9 repelling beads joined by 9 springs into a ring of 9

Classical beads a to i move in three dimensions. Each of the springs ab, ai, bc, cd, de, ef, fg, gh, hi has the energy r²/2, and each of the 36 pairs of beads adds 1/r, r being their distance. Springs can cross. Enclose the lowest energy E₀.

Bounds are rounded outwards (lower ones down, upper ones up), the best c down, and energies in other dimensions up. Gaps come from the printed bounds.

For any w > 0, 1/r ≥ m(w) − wr²/2 with m = (3/2)w^(1/3), and equality at w = 1/r³. Giving each pair a weight w leaves Σ m(w) plus a quadratic form in the positions, with the matrix Ω = L − L(w), where L is the springs' graph Laplacian and L(w) that of the weights. So Ω ⪰ 0 proves E₀ ≥ Σ m(w).

Equal weights. The degrees are 2, 2, 2, 2, 2, 2, 2, 2, 2, and det(λ − L) = λ(λ − 3)²(λ³ − 6λ² + 9λ − 3)². Its lowest nonzero root, 0.46791, must cover the eigenvalue 9w of L(w), so w = 0.05199 and E₀ ≥ 20.15.

Paths. There are 9, 9, 9, 9 pairs at graph distances D = 1, 2, 3, 4. Try w = c/D³. By Cauchy–Schwarz a pair's r² is at most D times the sum of r² along a shortest path, so it loads each spring there by c/D², shared equally among such paths. The loads, divided by c, are
ab ai bc cd de ef fg gh hi: 1 + 2/4 + 3/9 + 4/16 = 2.0833
Loads up to 1 keep Ω ⪰ 0, so c ≈ 0.4800. The unrounded c gives m ≈ 1.1745, 0.5872, 0.3915, 0.2936 and E₀ ≥ 22.02. Testing Ω directly allows c = 0.5529, for 23.08.

Free weights. E is convex in the Gram matrix of the beads, so its minimum in 8 dimensions is easy to find, and its unrounded distances give the best w, here rounded down.
pairs | D | r | w | m
ab ai bc cd de ef fg gh hi | 1 | 1.315 | 0.439 | 1.1400
ac ah bd bi ce df eg fh gi | 2 | 2.472 | 0.0662 | 0.6068
ad ag be bh cf ci dg eh fi | 3 | 3.330 | 0.027 | 0.4500
ae af bf bg cg ch dh di ei | 4 | 3.787 | 0.0184 | 0.3960
Ω has the diagonal 0.899, 0.899, 0.899, 0.899, 0.899, 0.899, 0.899, 0.899, 0.899, and exact elimination finds only the positive pivots 0.899, 0.549, 0.402, 0.301, 0.213, 0.119, 0.02, 0.007. So E₀ ≥ 23.335. Weights of 14 digits (<0.01 s) give 23.347173, and with the best of 150 descents in 3D,
23.347173 ≤ E₀ ≤ 23.347174.

Relative to the upper bound, the gap is 14% with equal weights, 5.7% with paths, 1.1% with the best c and under 0.0001% with free weights. The relaxed optimum spans 2 dimensions (numerically), with Σx² = 16.6, 16.6 along its principal axes. In a ground state the form ½ Σ Ω_ij x_i·x_j of the 14-digit weights can't exceed their gap, 1×10⁻⁶. Past its lowest 3, the eigenvalues of that Ω exceed 0.57, so the squared distances from a plane sum to at most 4×10⁻⁶. In 1D the best found is 30.715.